Bounds on the magnetization curve of the spin-3/2 Heisenberg antiferromagnet on the breathing kagome lattice, J = (3/4, 1)

Spins 3/2 sit on the infinite breathing kagome lattice. Its 2D cell has three sites (A1 to A3), and A2(1,−1) is A2 shifted by (1,−1) cells. Each cell's six bonds form two symmetry classes:
class 1, J₁ = 3/4: A1–A2, A1–A3, A2–A3 (making triangles)
class 2, J₂ = 1: A1–A2(1,−1), A1–A3(0,−1), A2–A3(−1,0) (making triangles)
H = Σ J Sᵢ·Sⱼ − h Σ Sᶻᵢ counts each bond once, with ħ = 1. Bound the ground-state energy per site e at every h ≥ 0, and the field h* at which all spins become polarized.

Decimal bounds and ranges are rounded outwards (lower ends down, upper ends up). Gaps and the trial energy's size come from the rounded bounds.

Let c₁, c₂ be the mean of ⟨S·S⟩ over each class, and m that of ⟨Sᶻ⟩. Then e = (3/4)c₁ + c₂ − hm. A piece with total spin T has Tᶻ ≤ T, so any rising line under its levels, plotted against T, is an operator inequality in Tᶻ. Averaged over the piece's symmetry copies, it holds for these means in any state. S₁, S₂, … are a piece's spins as listed, and a sum of spins shares its letter with its quantum number.

The bond A1–A2 has levels −15/4, −11/4, −3/4, 9/4 at T = 0, 1, 2, 3, so c₁ ≥ max[−15/4, 2m − 15/4, 4m − 19/4, 6m − 27/4].
The bond A1–A2(1,−1) likewise gives c₂ ≥ max[−15/4, 2m − 15/4, 4m − 19/4, 6m − 27/4].
(a) On the triangle {A1, A3(0,−1), A2(1,−1)}, T = S₁+S₂+S₃ gives S₁·S₂ + S₁·S₃ + S₂·S₃ = (1/2)T(T+1) − 45/8. Its lowest level for each T is −21/4, −15/4, −5/4, 9/4, 27/4 at T = 1/2, 3/2, 5/2, 7/2, 9/2, and Tᶻ averages to 3m. So
  3c₂ ≥ max[−21/4, (9/2)m − 6, (15/2)m − 15/2, (21/2)m − 10, (27/2)m − 27/2].
(b) The triangle {A1, A2, A3} has the levels of (a), and Tᶻ averages to 3m. So
  3c₁ ≥ max[−21/4, (9/2)m − 6, (15/2)m − 15/2, (21/2)m − 10, (27/2)m − 27/2].

Minimizing e under these, with c₁ ≤ 9/4, c₂ ≤ 9/4 and |m| ≤ 3/2, gives a broken line:
h | optimal c₁, c₂ | optimal m | e ≥
0 to 21/8 | −7/4, −7/4 | 1/6 | −49/16 − (1/6)h
21/8 to 35/8 | −5/4, −5/4 | 1/2 | −35/16 − (1/2)h
35/8 to 49/8 | −5/12, −5/12 | 5/6 | −35/48 − (5/6)h
49/8 to 63/8 | 3/4, 3/4 | 7/6 | 21/16 − (7/6)h
above 63/8 | 9/4, 9/4 | 3/2 | 63/16 − (3/2)h
As e is concave in h, and its slope is at least −3/2, only the corners need proof, each by a positive combination of the inequalities:
  h = 0: e = c₂ + (3/4)c₁ ≥ −7/4 − 21/16 = −49/16
  h = 21/8: e = (1/2)(2c₂ − 3m) + (3/8)(2c₁ − 3m) ≥ −2 − 3/2 = −7/2
  h = 35/8: e = (1/2)(2c₂ − 5m) + (3/8)(2c₁ − 5m) ≥ −5/2 − 15/8 = −35/8
  h = 49/8: e = (1/2)(2c₂ − 7m) + (3/8)(2c₁ − 7m) ≥ −10/3 − 5/2 = −35/6
  h = 63/8: e = (1/2)(2c₂ − 9m) + (3/8)(2c₁ − 9m) ≥ −9/2 − 27/8 = −63/8

Trial states give upper bounds. In the cone state the spins have azimuth 0° at A1, 120° at A2, 240° at A3 in every cell, and one polar angle θ. So e ≤ −(63/32) sin²θ + (63/16) cos²θ − (3/2)h cos θ, which is least at cos θ = (8/63)h, up to 1.
State 1 has all spins up: c₁ = 9/4, c₂ = 9/4 and m = 3/2, so e ≤ 63/16 − (3/2)h.

The pieces are added one at a time below. Gaps are relative to 1.968, the size of the trial energy at h = 0. The last column is what the inequalities allow once e is at most the trial energy, before that is rounded.
h | e ≥ from bonds | with (a) | with (b) | e ≤ | gap | m over its saturated value
0 | −6.563 | −4.563 | −3.063 | −1.968 (cone) | 56% | ≤ 0.37
2 | −6.563 | −4.646 | −3.396 | −2.349 (cone) | 53% | ≤ 0.57
4 | −6.813 | −5.313 | −4.188 | −3.492 (cone) | 35% | 0.07 to 0.74
6 | −7.813 | −6.480 | −5.730 | −5.397 (cone) | 17% | 0.41 to 0.89

Above h = 63/8 the lower bound equals the polarized state's energy, so h* ≤ 63/8 = 7.875. The cone is lower than that state up to h = 63/8. So h* = 63/8 exactly.